Linear HHeH³⁺ along a magnetic field of 1.2e9 T

Nuclei of charges 1, 2 and 1 are fixed on the z axis at −0.3, 0 and 0.3, at distances r₁, r₂ and r₃ from the electron. In atomic units the nonrelativistic electron has H = ½(p + A)² − 2500 − 1/r₁ − 2/r₂ − 1/r₃, with A = 2500(−y, x, 0), so B = 5000, and the lowest Landau level is at 0. In the 3D continuum, enclose E, the second level with L_z = 0.

Bounds, including those on constants and percentages, are rounded outwards (lower ones down, upper ones up), as are the least and greatest depths. Gaps and percentages come from the printed numbers.

The Landau level n costs 5000n. Let Vₙ(z) be the attraction's element between levels 0 and n. A unit charge at the origin has V₀ = 50·g, with ζ = 50·|z| and g = √π exp(ζ²) erfc ζ. That peaks at √(2500π) ≤ 88.7, where (Vₙ/V₀)² = 1/4, 9/64 and 25/256 for n = 1, 2, 3, and falls as 1/|z| − 0.0002/|z|³. On n ≥ 1, a computed matrix norm gives 1/r ≤ 1.61n√B, so the attraction uses at most 4·1.61/√5000 ≤ 0.092 of those levels' cost. Completing the square on them puts E between the second levels of the 1D wells V₀ (of all the nuclei) and
  W = V₀ + Y/0.908,  Y = Σ Vₙχₙ over all n ≥ 1.
Freezing z gives χₙ = Vₙ/(5000n), and Schur's test allows the smoothed χₙ = (5000n + ½p_z²)⁻¹Vₙ. The table's Y is summed from unrounded Vₙ.
z | axial attraction | V₀ | V₁ | V₂ | frozen Y | smoothed Y
0 | ∞ | 184 | 88.6 | 66 | 2.8 | 1.4
0.15 | 22.2 | 22.0 | 0.171 | 0.0042 | 5.9e-6 | 6.2e-6
0.3 | ∞ | 96.9 | 44.3 | 33 | 0.69 | 0.35
0.305 | 208 | 76.5 | 25.9 | 16 | 0.18 | 0.14
0.31 | 108 | 62.6 | 15.9 | 8.3 | 0.060 | 0.064
0.32 | 57.9 | 45.7 | 6.85 | 2.5 | 0.010 | 0.014
0.34 | 32.4 | 30.1 | 1.86 | 0.36 | 7.1e-4 | 0.0011
0.4 | 16.4 | 16.2 | 0.186 | 0.0092 | 6.9e-6 | 7.9e-6
0.7 | 6.36 | 6.35 | 0.00446 | 1.3e-5 | 4.0e-9 | 4.0e-9

The nodes of u″ = −q²u, q² = 2(depth + ε), count the levels below ε. Take ε = −44.5 with the frozen W's greatest depth in each step, and ε = −12.6 with V₀'s least. Start from u(0) = 0, by symmetry, and carry q and u′/u unrounded.
z | greatest | q | final u′/u | least | q | final u′/u
0 to 0.11 | 187 | 16.9 | −4.97 | 25.5 | 5.08 | 8.12
0.11 to 0.23 | 25.7 | 6.13i | −2.29 | 21.3 | 4.17 | 2.83
0.23 to 0.27 | 37.7 | 3.69i | −1.92 | 24.2 | 4.82 | 1.69
0.27 to 0.28 | 46.9 | 2.19 | −2.01 | 37.6 | 7.07 | 1.17
0.28 to 0.296 | 80.4 | 8.47 | −3.27 | 46.7 | 8.26 | 0.0752
0.296 to 0.305 | 97.8 | 10.3 | −4.36 | 76.4 | 11.3 | −1.08
0.305 to 0.32 | 76.8 | 8.04 | −5.71 | 45.7 | 8.14 | −2.11
0.32 to 0.34 | 45.9 | 1.67 | −6.51 | 30 | 5.90 | −2.93
0.34 to 0.37 | 30.1 | 5.37i | −7.01 | 20.6 | 4.00 | −3.75
0.37 to 0.45 | 20.7 | 6.90i | −7.24 | 12.3 | 0.775i | −5.28
Beyond 0.45 the depths 12.4 and 0 add a node if u′/u < −8.01 and −5.02. With 0 and 1 nodes in z > 0, −44.5 ≤ E ≤ −12.6.

With fine steps, and χ₁ to χ_N smoothed and used in the trial f(z)(|0⟩ + Σχₙ|n⟩):
N | lower | upper | gap/binding | seconds
0 | −18.659 | −18.634 | 0.13% | 0.7
1 | −18.6545 | −18.6449 | 0.051% | 0.7
3 | −18.6534 | −18.6479 | 0.029% | 0.7
10 | −18.6530 | −18.6490 | 0.021% | 0.7
40 | −18.6529 | −18.6492 | 0.020% | 0.7
Relative gaps use the electron's binding energy at the best upper bound, 18.6492, or about 507 eV. The adiabatic approximation, which keeps V₀ alone, has its level between −18.6357 and −18.6341. So the fine steps account for a gap of at most 0.0086%, and that approximation misses between 0.072% and 0.11% of the binding.

The adiabatic state has ⟨V₀⟩ ≈ 28.9 and √⟨z²⟩ ≈ 0.349 (uncertified), and rms distance from the axis √(2/5000) ≈ 0.0200.

At spacing R the nuclei repel with (9/2)/R:
R | E from | to | total from | to
0.075 | −10.708 | −10.704 | 49.292 | 49.296
0.15 | −16.226 | −16.221 | 13.774 | 13.779
0.225 | −18.446 | −18.441 | 1.554 | 1.559
0.3 | −18.653 | −18.649 | −3.653 | −3.649
0.45 | −17.516 | −17.512 | −7.516 | −7.512
0.6 | −16.302 | −16.298 | −8.802 | −8.798
1.2 | −14.008 | −14.004 | −10.258 | −10.254
These points don't bracket a minimum. A lone He⁺ with L_z = 0 has its lowest level between −32.662 and −32.653, below every total here.